15 spin-polarized electrons on Haldane's sphere at 2l = 23 with V₁ repulsion

N = 15 spin-polarized electrons share the 24 orbitals of one Landau level on a sphere, a finite shell with l = 23/2. That is one flux quantum above the value 2l = (5/3) N − 3 of the Read–Rezayi ν = 3/5 state. With n_m the number of pairs of angular momentum 2l − m (m odd), and Haldane's pseudopotentials V_m as coefficients,
H = n₁.
Bound the ground-state energy E.

Bounds are rounded outwards (lower ones down, upper ones up), and the certificate's constant down. Gaps come from the printed numbers.

The 12 numbers n_m ≥ 0 sum to 105. Spread evenly over the pair states they give 17.12, the mean energy of all 1,307,504 states. The occupations 110001111111100000111110 of the L_z orbitals give E ≤ 13.92. An unrestricted determinant (0.2 s) gives E ≤ 13.14. The best vector in 30,441 occupation states (4 s) gives E ≤ 11.80. Gaps to the best upper bound are given as shares of the 5.32 gained below that mean.

Minimizing ⟨H⟩ over mean n_m, under conditions that every state obeys, bounds E from below. The rank-k density multipole has the square G_k = 15 + 2 Σ R_k(m) n_m ≥ 0, where the 6j symbol in R_k(m) = 24(−1)^m{23/2 23/2 23−m; 23/2 23/2 k} makes it a polynomial in x = (23 − m)(24 − m)/287.5 − 1: R₁ = x, R₂ = (1725 x² + 6 x − 575)/1144. The nine holes form h_m = n_m − (1/4) w_m ≥ 0 pairs in a channel of w_m states, so n₁ ≥ 45/4, n₃ ≥ 41/4, n₅ ≥ 37/4 and so on.
The G_k with k ≤ 3 leave the bound at the trivial 0.
With G₁, …, G₄ alone, the minimum 5.18 has n₁ ≈ 5.186, n₃ ≈ 40.37, n₉ ≈ 13.75, n₁₁ ≈ 35.68 and n₂₃ ≈ 10.02, where R₄ ≈ −0.320, −0.256, 0.141, −0.210, 1.000 and G₁ = G₂ = G₃ = G₄ = 0. Dually, with rounded multipliers, every V_m ≥ 0.2407 + 0.7282 R₁ + 0.8886 R₂ + 0.7322 R₃ + 0.3309 R₄, and Σ R_k n_m ≥ −7.5, so E ≥ 105·0.2407 − 7.5·2.6799 ≥ 5.17.
With G₁, …, G₅ alone, the minimum 6.44 has n₁ ≈ 6.44, n₃ ≈ 36.89, n₉ ≈ 35.81, n₁₁ ≈ 6.38, n₁₇ ≈ 16.88 and n₁₉ ≈ 2.60, where R₅ ≈ −0.456, 0.130, −0.350, −0.200, 0.289, −0.171 and G₁ = G₂ = G₃ = G₄ = G₅ = 0. Dually, again with rounded multipliers, every V_m ≥ 0.2787 + 0.7541 R₁ + 0.9564 R₂ + 0.7961 R₃ + 0.4229 R₄ + 0.1137 R₅, so E ≥ 105·0.2787 − 7.5·3.0432 ≥ 6.43.
With G₁, …, G₈ alone, the minimum 6.47 has n₁ ≈ 6.47, n₃ ≈ 36.79, n₉ ≈ 37.44, n₁₁ ≈ 2.88, n₁₅ ≈ 5.96, n₁₇ ≈ 13.40 and n₂₃ ≈ 2.05, where R₈ ≈ −0.245, −0.005, −0.133, −0.238, 0.247, −0.266, 1.000 and G₁ = G₂ = G₃ = G₄ = G₅ = G₈ = 0.
With G₁, …, G₁₀ alone, the minimum 6.89 has n₁ ≈ 6.89, n₃ ≈ 34.73, n₅ ≈ 1.46, n₇ ≈ 9.79, n₉ ≈ 12.11, n₁₁ ≈ 23.87, n₁₇ ≈ 11.75, n₁₉ ≈ 1.64 and n₂₃ ≈ 2.75, where R₁₀ ≈ −0.075, −0.346, 0.283, −0.273, 0.184, 0.048, 0.158, −0.422, 1.000 and G₁ = G₂ = G₃ = G₄ = G₅ = G₈ = G₉ = G₁₀ = 0.
Each row gives the bound, and the multipole that its minimum violates most, both from unrounded n_m.
conditions | E ≥ | gap | worst multipole | time
G_k, k ≤ 3 | 0.00 | 222% | G₄ = −48 | <1 ms
G_k, k ≤ 4 | 5.18 | 124% | G₁₁ = −45 | 1 ms
G_k, k ≤ 5 | 6.44 | 101% | G₉ = −14 | 2 ms
G_k, k ≤ 6 | 6.44 | 101% | G₉ = −14 | 2 ms
G_k, k ≤ 8 | 6.47 | 100% | G₉ = −27 | 3 ms
G_k, k ≤ 10 | 6.89 | 92% | G₁₁ = −28 | 4 ms
G_k, k ≤ 12 | 7.52 | 80% | G₁₃ = −14 | 5 ms
G_k, k ≤ 16 | 8.24 | 67% | G₂₀ = −2.3 | 8 ms
G_k, k ≤ 20 | 8.27 | 66% | all ≥ 0 | 10 ms
all G_k, holes | 11.25 | 10% | all ≥ 0 | 30 ms

A rounded certificate for the full linear program subtracts
h₁
from H, leaving the constant 11.25000 and pair energies ≥ 0.00000. So E ≥ 0 + 11.25000 ≥ 11.25. The best trial state's excess of 0.55 over that sits, by unrounded values, in h₁ (100%).

For cubic O, O†O + OO† has no three-body part, so it constrains the n_m too. Its positivity for O = a†a†a† (T1: 30 blocks up to 4×4, 60 ms) leaves the bound as it is. Adding O = a†a†a (T2: 34 blocks up to 12×12, 0.1 s) leaves the bound as it is. In all, 11.25 ≤ E ≤ 11.80.

The mean n_m for m ≤ 19 at each optimum, and the structure factor from all the unrounded n_m (uncertified):
m | x | spread evenly | linear program | best trial
1 | 0.76 | 17.12 | 11.25 | 11.79
3 | 0.46 | 15.60 | 22.57 | 19.52
5 | 0.19 | 14.08 | 11.74 | 14.79
7 | −0.05 | 12.55 | 9.68 | 12.05
9 | −0.27 | 11.03 | 9.62 | 11.03
11 | −0.46 | 9.51 | 15.91 | 9.87
13 | −0.62 | 7.99 | 10.95 | 8.39
15 | −0.75 | 6.47 | 4.25 | 6.72
17 | −0.85 | 4.95 | 3.25 | 5.05
19 | −0.93 | 3.42 | 2.25 | 3.47
G_k/15 for k = 1, …, 12, linear program: 0, 0, 0.49, 0, 0.49, 1.82, 0.54, 0.51, 0.50, 0, 0, 0.30.
Best trial: 0.01, 0.05, 0.17, 0.44, 0.83, 0.92, 0.73, 0.53, 0.39, 0.30, 0.26, 0.26.

With the same H and other fluxes:
2l | E ≥ | E ≤
21 | 14.90 | 14.91
22 | 13.08 | 13.09
23 | 11.25 | 11.80
24 | 9.67 | 10.71
The cusp E(22) + E(24) − 2E(23) lies between −0.85 and 1.30, which leaves its sign open.